A strict-correlation bound on the ground state of two electrons hopping on 5 sites of a triangular lattice

A finite lattice model has two spin-polarized electrons, at most one per site. Along two unit vectors at 60°, the sites are A (1,0), B (1,1), C (2,1), D (0,2), E (2,2):

  A
   B C
  D   E

The Coulomb pair energy 60/r is rounded to w = 60, 35, 30, 23 at squared distances r² = 1, 3, 4, 7. A uniform field, adding 18 per unit of the first coordinate, gives the rounded site energies v = A 18, B 18, C 36, D 0, E 36. With n_i counting the particles on site i, the Hamiltonian is Ĥ = T + Σ v_i n_i + W, where W is the total repulsion and T hops with amplitude −t = −3 along the bonds AB, BC, BD, CE. E₀ is its lowest eigenvalue.

Bounds are rounded outwards (lower ones down, upper ones up). Gaps come from the printed numbers.

The pair energies are
   B  C  D  E
A 60 35 35 23
B    60 60 35
C       35 60
D          30

Upper bounds. Without hopping, the best configuration (list of occupied sites) is AD, with repulsion 35 and site energy 18, so E₀ ≤ 53. A trial vector from diagonalizing 10 states gives E₀ ≤ 52.4332, with ⟨n⟩ = A 0.99, B 0.02, C 0.0004, D 1.00, E 2×10⁻⁵ (rounding makes them total 2.01). Gaps are relative to the 0.5668 that hopping gains.

Lower bounds. For any potential u, Ĥ = (T + Σ (v_i + u_i) n_i) + (W − Σ u_i n_i). The first part describes free fermions, and is at least the sum of its lowest filled levels, which are rounded down here. The second is classical, and is at least its minimum over the 10 configurations.
1. Take u = 0. The filled levels sum to −0.5065 + 15.0778 = 14.5713. The classical minimum is 23, at AE. So E₀ ≥ 37.5713 (gap 2622%).
2. Take u = −v, which leaves bare hopping. The filled levels sum to −5.5433 − 2.2962 = −7.8395. The classical minimum is 35 + 18 = 53, at AD. So E₀ ≥ 45.1605 (gap 1283%).
3. Take the mean field of the trial occupations, Σ_{j≠i} w_ij ⟨n_j⟩, rounded and shifted: u = (0, 83, 35, 0, 17). The filled levels sum to −0.0896 + 17.8921 = 17.8025. The classical minimum is 35 − 100 = −65, at BE. So E₀ ≥ −47.1975 (gap 17578%).
4. Maximize over u, which is Kohn–Sham theory with the strictly correlated functional, and round: u = (17, 42, 17, 25, 0). The filled levels sum to 24.7357 + 34.6472 = 59.3829. The classical minimum is 35 − 42 = −7, at AD (tied with BD, BE and CD). So E₀ ≥ 52.3829 (gap 8.9%).

Before u is rounded, mixtures of the free ground states and of the classical minima share one density, A 0.98, B 0.02, C 0.001, D 0.99, E 0.01 (uncertified). The determinant of the filled levels is itself a trial state, with energy at most 52.5. The gap of 0.0503 has two sources: the trial vector lies 0.0122 above step 4's sum of levels and 0.0381 above its classical minimum. Three of the vector's likeliest configurations are
configuration | repulsion W | Σu | W − Σu above its minimum | probability
AD | 35 | 42 | 0 | 0.981
BD | 60 | 67 | 0 | 0.014
AB | 60 | 59 | 8 | 0.0047

Changing the hopping, with u optimized anew and each gap relative to that hopping's gain:
t | E₀ ≥, with u = 0 | E₀ ≥, best u | E₀ ≤ | gap
1 | 39.9 | 52.93213 | 52.93678 | 7.4%
3 | 37.5 | 52.3829 | 52.4332 | 8.9%
10 | 27.4 | 45.99 | 46.89 | 15%
30 | −10.6 | 2.20 | 6.67 | 9.6%
100 | −189.6 | −177.78 | −172.81 | 2.2%